A one-electron molecule with light nuclei, L = 1 with even parity: a lower bound from the local energy, built term by term

Particles 1, 2 and 3 move with masses 40, 40 and 1 and charges 1, 1 and −1, and their centre of mass is at rest. The distances of 1 and 2 from 3 are a and b, and from each other u. Throughout, ∇² stands for Σ∇ᵢ²/mᵢ and ∇f·∇g for Σ∇ᵢf·∇ᵢg/mᵢ, summed over the moving particles. E is the lowest level with orbital angular momentum 1 and even parity. In units with ħ = 1, in which the Coulomb energy of unit charges at unit distance is 1,
  H = −∇²/2 + V, with V = −1/a − 1/b + 1/u.
A large variational calculation gives E ≈ −0.1276 (computed), and the continuum for this symmetry starts at −5/41 (the symmetry rules out s orbitals). The task is to prove a lower bound without a basis set.

The configurations are |a − b| ≤ u ≤ a + b. The cosines of the triangle's angles at 1, 2 and 3 are c₁ = (a² + u² − b²)/(2au), c₂ = (b² + u² − a²)/(2bu) and c = (a² + b² − u²)/(2ab). The Cartesian coordinates x₁, y₁, x₂, y₂ are measured from 3. The lowest state with angular momentum 0 about the z axis is unique and has no nodes beyond those that its symmetry forces, so it is χ times a function of a, b and u that is symmetric in a and b, where χ = x₁y₂ − y₁x₂. As ∇²χ = 0, ∇²(χf) = χΔf, where Δf = ∇²f + 2∇χ·∇f/χ. Then
  |∇a|² = 41/40, |∇b|² = 41/40, |∇u|² = 1/20, ∇a·∇b = c, ∇a·∇u = c₁/40, ∇b·∇u = c₂/40, Δa = 41/(10a), Δb = 41/(10b), Δu = 1/(5u).

The local energy of φ = χ exp(−S) is
  W = Hφ/φ = V + ΔS/2 − |∇S|²/2.
For any state ψ of this form, integration by parts gives ⟨ψ|H − W|ψ⟩ = ∫|∇ψ − ψ∇φ/φ|²/2 ≥ 0, so E ≥ inf W (Barta's inequality). Here S must be finite inside the region. It may have cusps, but no kink across a surface, which would add a delta function to W. W is concave in the coefficients of S, so optimizing them is a convex problem with one constraint for each configuration, and only a few constraints are active. Adding a multiple of f to S changes W at the rate Δf/2 − ∇S·∇f. It can raise the best bound by at most its coefficient times the sum of these rates, weighted by the active constraints' Lagrange multipliers. Limits are for ε → 0⁺. Where W diverges, the constraint is that its leading coefficient is not negative, and the rates are those of that coefficient. The rates use the printed coefficients. Multipliers and optimized values are only computed. The multipliers add up to 1, apart from those where W diverges, and negligible ones are left out. “Proved” means that W ≥ the bound, with its denominators cleared, was verified rigorously for all configurations by Bernstein subdivision. Proved bounds are rounded down, and the gaps and their percentages come from the bounds and E as printed.

Start with S = α(a + b) + βu, for which
  W = (41α − 20)/(20a) + (41α − 20)/(20b) + (β + 10)/(10u) − 41α²/40 − β²/40 − α²c − αβc₁/40 − αβc₂/40.
With β = 0 and α = 0.49, E ≥ −0.49 is proved, which leaves a gap of 0.36 to the computed E.
At the optimum, the active constraints are:
  (1) a = 1/ε + 10, b = 10, u = 1/ε (particle 1 far away, in line on the same side of 3): W → −81α²/40 − β²/40 + 41α/200 − 1/10, multiplier 1
  (2) a = 10 + ε, b = ε, u = 10 (particle 2 at 3, in line on the same side of 3): εW → 2.05α − 1, multiplier 0.86
Constraint (1) lies on a = 1/ε + b, u = 1/ε, where
  W → (41α − 20)/(20b) − 81α²/40 − β²/40.

Each new term comes from a scan of simple ones, with constants sized from the variational wave function. Every candidate in turn is added, with all the coefficients roughly optimized, and one is picked by how much of the gap it closes, with a penalty for a long Δf. The other candidates shown are sampled afterwards, favouring those that gain, but leaving out any that beat it or nearly tie. Pairs of the candidates shown are tried too, though some may be skipped. A pair is kept only if it looks clearly better than those tried that include the term picked and have no tiny coefficient. The search also tries dropping a term that it added earlier, or changing any constant in it. These tries are reported only when they are adopted.

Round 1. About 110 candidates are tried for a term γf, including these:
  f = a²/(10 + a) + b²/(10 + b), Δf = 41/(4(10 + a)) − 41a/(5(10 + a)²) + 41a²/(20(10 + a)³) + 41/(4(10 + b)) − 41b/(5(10 + b)²) + 41b²/(20(10 + b)³).
  f = u²/(30 + u), Δf = 1/(2(30 + u)) − 2u/(5(30 + u)²) + u²/(10(30 + u)³).
  f = ab/(a + b), Δf = (82a⁴ + 81a³b + 81ab³ − 40abu² + 82b⁴)/(20ab(a + b)³).
One more from the sample is left out, because its weighted sum of rates is unreliable.
With all the coefficients optimized again:
  f | rates at (1), (2) | weighted sum | best γ | bound
  a²/(10 + a) + b²/(10 + b) | −1.6, 0 | −1.6 | −0.84 | −0.20
  u²/(30 + u) | 0, 0 | 0 | no gain (meaning under about 1% of what is left to gain)
  ab/(a + b) | −0.79, 2.1 | 1.0 | 0.14 | −0.35
Keep a²/(10 + a) + b²/(10 + b), so that S = α(a + b) + βu + γ(a²/(10 + a) + b²/(10 + b)).
With γ = −0.8, β = 0.3 and α = 0.75, E ≥ −0.203 is proved, which leaves a gap of 0.075.
At the optimum, the active constraints are:
  (1) a = 9.4, b = 2.2, u = 7.2 (in line on the same side of 3): multiplier 0.77
  (2) a = 1012.75, b = 2.75, u = 1015.5 (in line on opposite sides of 3): multiplier 0.23

Round 2. About 110 candidates are tried for a term δf, including these:
  f = ln(100 + (a − b)²), Δf = 41(a − b)/(5a(100 + (a − b)²)) − 41(a − b)/(5b(100 + (a − b)²)) + (41 − 40c)/(10(100 + (a − b)²)) + (40c − 41)(a − b)²/(5(100 + (a − b)²)²).
  f = (a − b)²/(3 + u), Δf = 41(a − b)/(5a(3 + u)) − 41(a − b)/(5b(3 + u)) + (41 − 40c)/(10(3 + u)) − (a − b)²/(5u(3 + u)²) + (a − b)(c₂ − c₁)/(10(3 + u)²) + (a − b)²/(10(3 + u)³).
  f = ln(50 + a²) + ln(50 + b²), Δf = 41/(4(50 + a²)) − 41a²/(10(50 + a²)²) + 41/(4(50 + b²)) − 41b²/(10(50 + b²)²).
  f = ln(100 + a² + b² + u²), Δf = 3(7000 + 43a² + 43b² + 82u²)/(10(100 + a² + b² + u²)²).
With all the coefficients optimized again:
  f | rates at (1), (2) | weighted sum | best δ | bound
  ln(100 + (a − b)²) | −0.068, 0.00050 | −0.052 | −0.86 | −0.166
  (a − b)²/(3 + u) | −1.0, 0.53 | −0.65 | −0.11 | −0.151
  ln(50 + a²) + ln(50 + b²) | −0.025, 0.037 | −0.011 | −1.0 | −0.189
  ln(100 + a² + b² + u²) | −0.025, 0.00046 | −0.019 | −1.8 | −0.177
Keep (a − b)²/(3 + u), so that S = α(a + b) + βu + γ(a²/(10 + a) + b²/(10 + b)) + δ(a − b)²/(3 + u).
With δ = −0.11, γ = −0.29, β = 0.006 and α = 0.49, E ≥ −0.152 is proved, which leaves a gap of 0.024.
At the optimum, the active constraints are:
  (1) a = 10.9, b = 3.4, u = 9.7 (61° apart as seen from 3): multiplier 0.88
  (2) a = 1/ε + 5, b = 5, u = 1/ε + 10 (particle 1 far away, in line on opposite sides of 3): multiplier 0.12
  (3) a = ε + ε², b = ε², u = ε (both at 3, in line on the same side of 3): ε²W → 2.05α − 1, multiplier 0.036
Constraint (2) lies on a = 1/ε + 0.5ℓ, b = 0.5ℓ, u = 1/ε + ℓ for some ℓ, where
  W → (41α − 82δ − 20)/(10ℓ) + 41γ/(8(10 + 0.5ℓ)) − 41γℓ/(20(10 + 0.5ℓ)²) + 41γℓ²/(160(10 + 0.5ℓ)³) − (α + β + γ/2 − δ + γℓ/(2(10 + 0.5ℓ)) − γℓ²/(8(10 + 0.5ℓ)²))²/40 − 81(γ + 4δ − γℓ/(10 + 0.5ℓ) + 0.25γℓ²/(10 + 0.5ℓ)²)²/160.

Round 3. Try other constants in the term a²/(10 + a) + b²/(10 + b), written as a²/(k + a) + b²/(k + b):
  k = 2: −0.1496
  k = 5: −0.1469
  k = 30: −0.1787
  k = 50: −0.2049
Keep k = 5, so that S = α(a + b) + βu + γ(a²/(5 + a) + b²/(5 + b)) + δ(a − b)²/(3 + u).
With δ = −0.13, γ = −0.23, β = 0.05 and α = 0.49, E ≥ −0.1475 is proved, which leaves a gap of 0.020.
At the optimum, the active constraints are:
  (1) a = 10.5, b = 3.4, u = 9.7 (67° apart as seen from 3): multiplier 0.94
  (2) a = 1/ε + 7, b = 7, u = 1/ε + 14 (particle 1 far away, in line on opposite sides of 3): multiplier 0.06
  (3) a = ε + ε², b = ε², u = ε (both at 3, in line on the same side of 3): ε²W → 2.05α − 1, multiplier 0.021

Round 4. About 110 candidates are tried for a term ηf, including these:
  f = b/(5 + a + u) + a/(5 + b + u).
  f = (a − b)²/(5 + a + b), Δf = 41(a − b)/(5a(5 + a + b)) − 41(a − b)/(5b(5 + a + b)) + (41 − 40c)/(10(5 + a + b)) − 41(a − b)²/(10a(5 + a + b)²) − 41(a − b)²/(10b(5 + a + b)²) + (41 + 40c)(a − b)²/(10(5 + a + b)³).
  f = b/(50 + a + u) + a/(50 + b + u).
  f = ln(5 + a + u) + ln(5 + b + u), Δf = 41/(10a(5 + a + u)) + 1/(5u(5 + a + u)) − (43 + 2c₁)/(40(5 + a + u)²) + 41/(10b(5 + b + u)) + 1/(5u(5 + b + u)) − (43 + 2c₂)/(40(5 + b + u)²).
One more from the sample is left out, because its weighted sum of rates is unreliable.
With all the coefficients optimized again:
  f | rates at (1), (2), (3) | weighted sum | best η | bound
  b/(5 + a + u) + a/(5 + b + u) | −0.0064, 0, 0.41 | 0.0026 | 0.35 | −0.1462
  (a − b)²/(5 + a + b) | −0.041, 1.4, 0 | 0.045 | 0.069 | −0.1450
  b/(50 + a + u) + a/(50 + b + u) | −0.0016, 0, 0.041 | −0.00064 | −0.81 | −0.1466
  ln(5 + a + u) + ln(5 + b + u) | −0.0049, 0, 0.41 | 0.0040 | 1.3 | −0.1415
Keep ln(5 + a + u) + ln(5 + b + u), so that S = α(a + b) + βu + γ(a²/(5 + a) + b²/(5 + b)) + δ(a − b)²/(3 + u) + η(ln(5 + a + u) + ln(5 + b + u)).
With η = 1.3, δ = −0.13, γ = 0.02, β = 0 and α = 0.23, E ≥ −0.1421 is proved, which leaves a gap of 0.015.
At the optimum, the active constraints are:
  (1) a = 10.7, b = 3.1, u = 9.8 (65° apart as seen from 3): multiplier 0.89
  (2) a = 1/ε² + 0.5/ε, b = 0.5/ε, u = 1/ε² + 1/ε (both far away, in line on opposite sides of 3): W → −α²/40 − αβ/20 − αγ/20 + αδ/20 − β²/40 − βγ/20 + βδ/20 − γ²/40 + γδ/20 − 65δ²/8, multiplier 0.11
  (3) a = 1/ε + ε, b = ε, u = 1/ε (particle 2 at 3, particle 1 far away, in line on the same side of 3): εW → 2.05α − 4.1δ − 1, multiplier 0.0071
  (4) a = ε + ε², b = ε², u = ε (both at 3, in line on the same side of 3): ε²W → 2.05α + 0.41η − 1, multiplier 0.002

Round 5. The term a²/(5 + a) + b²/(5 + b) now adds little, as the others alone can reach −0.1418.
Drop it, so that S = α(a + b) + βu + δ(a − b)²/(3 + u) + η(ln(5 + a + u) + ln(5 + b + u)).
With η = 1.2, δ = −0.13, β = 0 and α = 0.25, E ≥ −0.1423 is proved, which leaves a gap of 0.015.
At the optimum, the active constraints are:
  (1) a = 10.3, b = 3.1, u = 9.5 (67° apart as seen from 3): multiplier 0.91
  (2) a = 1/ε² + 0.5/ε, b = 0.5/ε, u = 1/ε² + 1/ε (both far away, in line on opposite sides of 3): W → −α²/40 − αβ/20 + αδ/20 − β²/40 + βδ/20 − 65δ²/8, multiplier 0.09
  (3) a = ε + ε², b = ε², u = ε (both at 3, in line on the same side of 3): ε²W → 2.05α + 0.41η − 1, multiplier 0.00065

Round 6. About 100 candidates are tried for a term γf, including these:
  f = 1/(5 + a + u) + 1/(5 + b + u), Δf = −41/(10a(5 + a + u)²) − 1/(5u(5 + a + u)²) + (43 + 2c₁)/(20(5 + a + u)³) − 41/(10b(5 + b + u)²) − 1/(5u(5 + b + u)²) + (43 + 2c₂)/(20(5 + b + u)³).
  f = a²/(20 + a + b + u) + b²/(20 + a + b + u).
  f = ln(100 + (a − b)²).
  f = ln(10 + a − b + u) + ln(10 − a + b + u).
  f = 1/(20 + a + b), Δf = −41/(10a(20 + a + b)²) − 41/(10b(20 + a + b)²) + (41 + 40c)/(10(20 + a + b)³).
With all the coefficients optimized again:
  f | rates at (1), (2), (3) | weighted sum | best γ | bound
  1/(5 + a + u) + 1/(5 + b + u) | 0.00011, 0, −0.082 | 0.000047 | no gain
  a²/(20 + a + b + u) + b²/(20 + a + b + u) | −0.019, 0.53, 0 | 0.030 | 0.13 | −0.1390
  ln(100 + (a − b)²) | −0.023, 0, 0 | −0.021 | −0.38 | −0.1386
  ln(10 + a − b + u) + ln(10 − a + b + u) | 0.0066, 0, 0 | 0.0060 | 0.36 | −0.1410
  1/(20 + a + b) | 0.000095, 0, −0.0051 | 0.000083 | 94 | −0.1375
Keep 1/(20 + a + b), so that S = α(a + b) + βu + δ(a − b)²/(3 + u) + η(ln(5 + a + u) + ln(5 + b + u)) + γ/(20 + a + b).
With γ = 90, η = 3.2, δ = −0.13, β = −0.2 and α = 0.23, E ≥ −0.1378 is proved, which leaves a gap of 0.010.
At the optimum, the active constraints are:
  (1) a = 13.9, b = 4.9, u = 11.8 (55° apart as seen from 3): multiplier 0.57
  (2) a = 6.7, b = 2.8, u = 7.6 (98° apart as seen from 3): multiplier 0.38
  (3) a = 1/ε + 2.5, b = 2.5, u = 1/ε + 5 (particle 1 far away, in line on opposite sides of 3): W → −α²/40 − αβ/20 + αδ/20 − β²/40 + βδ/20 − 65δ²/8 + 41α/50 − 41δ/25 − 2/5, multiplier 0.05
  (4) a = 1/ε + ε, b = ε, u = 1/ε (particle 2 at 3, particle 1 far away, in line on the same side of 3): εW → 2.05α − 4.1δ − 1, multiplier 0.0041

Round 7. About 90 candidates are tried for a term ζf, including these:
  f = abu/(10 + a + b + u)³.
  f = a²/(100 + a + b + u) + b²/(100 + a + b + u).
  f = au/(50 + a + u)² + bu/(50 + b + u)².
  f = u²/(10 + u), Δf = 1/(2(10 + u)) − 2u/(5(10 + u)²) + u²/(10(10 + u)³).
  f = (a − u)²/(50 + a + u)³ + (b − u)²/(50 + b + u)³.
  f = abu/(20 + a + b + u)³.
  f = 1/(5 + a + b), Δf = −41/(10a(5 + a + b)²) − 41/(10b(5 + a + b)²) + (41 + 40c)/(10(5 + a + b)³).
The rates are left out, because not all their weighted sums are reliable.
With all the coefficients optimized again:
  f | best ζ | bound
  abu/(10 + a + b + u)³ | −5.9 | −0.1371
  a²/(100 + a + b + u) + b²/(100 + a + b + u) | no gain
  au/(50 + a + u)² + bu/(50 + b + u)² | −5.2 | −0.1370
  u²/(10 + u) | 1.4 | −0.1368
  (a − u)²/(50 + a + u)³ + (b − u)²/(50 + b + u)³ | 120 | −0.1370
  abu/(20 + a + b + u)³ | −11 | −0.1370
  1/(5 + a + b) | no gain
Keep u²/(10 + u), so that S = α(a + b) + βu + δ(a − b)²/(3 + u) + η(ln(5 + a + u) + ln(5 + b + u)) + γ/(20 + a + b) + ζu²/(10 + u).
With ζ = 1, γ = 90, η = 3.16, δ = −0.1284, β = −1 and α = 0.2311, E ≥ −0.137 is proved, which leaves a gap of 0.0094.
At the optimum, the active constraints are:
  (1) a = 15.3, b = 5, u = 12.9 (53° apart as seen from 3): multiplier 0.6398
  (2) a = 6.4, b = 2.4, u = 7.4 (105° apart as seen from 3): multiplier 0.25
  (3) a = 1/ε + 2.5, b = 2.5, u = 1/ε + 5 (particle 1 far away, in line on opposite sides of 3): multiplier 0.11
  (4) a = 1/ε² + 0.5/ε, b = 0.5/ε, u = 1/ε² + 1/ε (both far away, in line on opposite sides of 3): W → −α²/40 − αβ/20 + αδ/20 − αζ/20 − β²/40 + βδ/20 − βζ/20 − 65δ²/8 + δζ/20 − ζ²/40, multiplier 0.0002

Round 8. About 80 candidates are tried for a term κf, including these:
  f = ln(100 + (a − b)²).
  f = ln(300 + a² + b²), Δf = 2(15375 + 31a² + 31b² + 10u²)/(5(300 + a² + b²)²).
  f = (a − b)²/(5 + a + b)², Δf = 41(a − b)/(5a(5 + a + b)²) − 41(a − b)/(5b(5 + a + b)²) + (41 − 40c)/(10(5 + a + b)²) − 41(a − b)²/(5a(5 + a + b)³) − 41(a − b)²/(5b(5 + a + b)³) + 3(41 + 40c)(a − b)²/(10(5 + a + b)⁴).
  f = (b − u)³/(10 + a)² + (a − u)³/(10 + b)².
With all the coefficients optimized again:
  f | rates at (1), (2), (3), (4) | weighted sum | best κ | bound
  ln(100 + (a − b)²) | −0.012, 0.00076, 0, 0 | −0.0075 | −0.16 | −0.1363
  ln(300 + a² + b²) | −0.016, 0.020, 0, 0 | −0.0052 | −0.44 | −0.1356
  (a − b)²/(5 + a + b)² | 0.0053, −0.0022, 0, 0 | 0.0028 | 0.090 | −0.1367
  (b − u)³/(10 + a)² + (a − u)³/(10 + b)² | −0.11, 0.073, 2.0, 0.018 | 0.17 | 0.018 | −0.1350
Keep (b − u)³/(10 + a)² + (a − u)³/(10 + b)², so that S = α(a + b) + βu + δ(a − b)²/(3 + u) + η(ln(5 + a + u) + ln(5 + b + u)) + γ/(20 + a + b) + ζu²/(10 + u) + κ((b − u)³/(10 + a)² + (a − u)³/(10 + b)²).
With κ = 0.02, ζ = 3.4, γ = 150, η = 5, δ = −0.12, β = −2.96 and α = 0.1944, E ≥ −0.1352 is proved, which leaves a gap of 0.0076.
The search went further, but those steps are left out, as each gained little or was not proved.

In all, S = 0.1944(a + b) − 2.96u − 0.12(a − b)²/(3 + u) + 5(ln(5 + a + u) + ln(5 + b + u)) + 150/(20 + a + b) + 3.4u²/(10 + u) + 0.02((b − u)³/(10 + a)² + (a − u)³/(10 + b)²)
gives E ≥ −0.1352. The gap is 2.1% of the first one, and 130% of the binding energy. Optimized, all the terms give −0.1350, and leaving out one that was added earlier would give:
  without (a − b)²/(3 + u): −0.48
  without ln(5 + a + u) + ln(5 + b + u): −0.150
  without 1/(20 + a + b): −0.1417
  without u²/(10 + u): −0.1372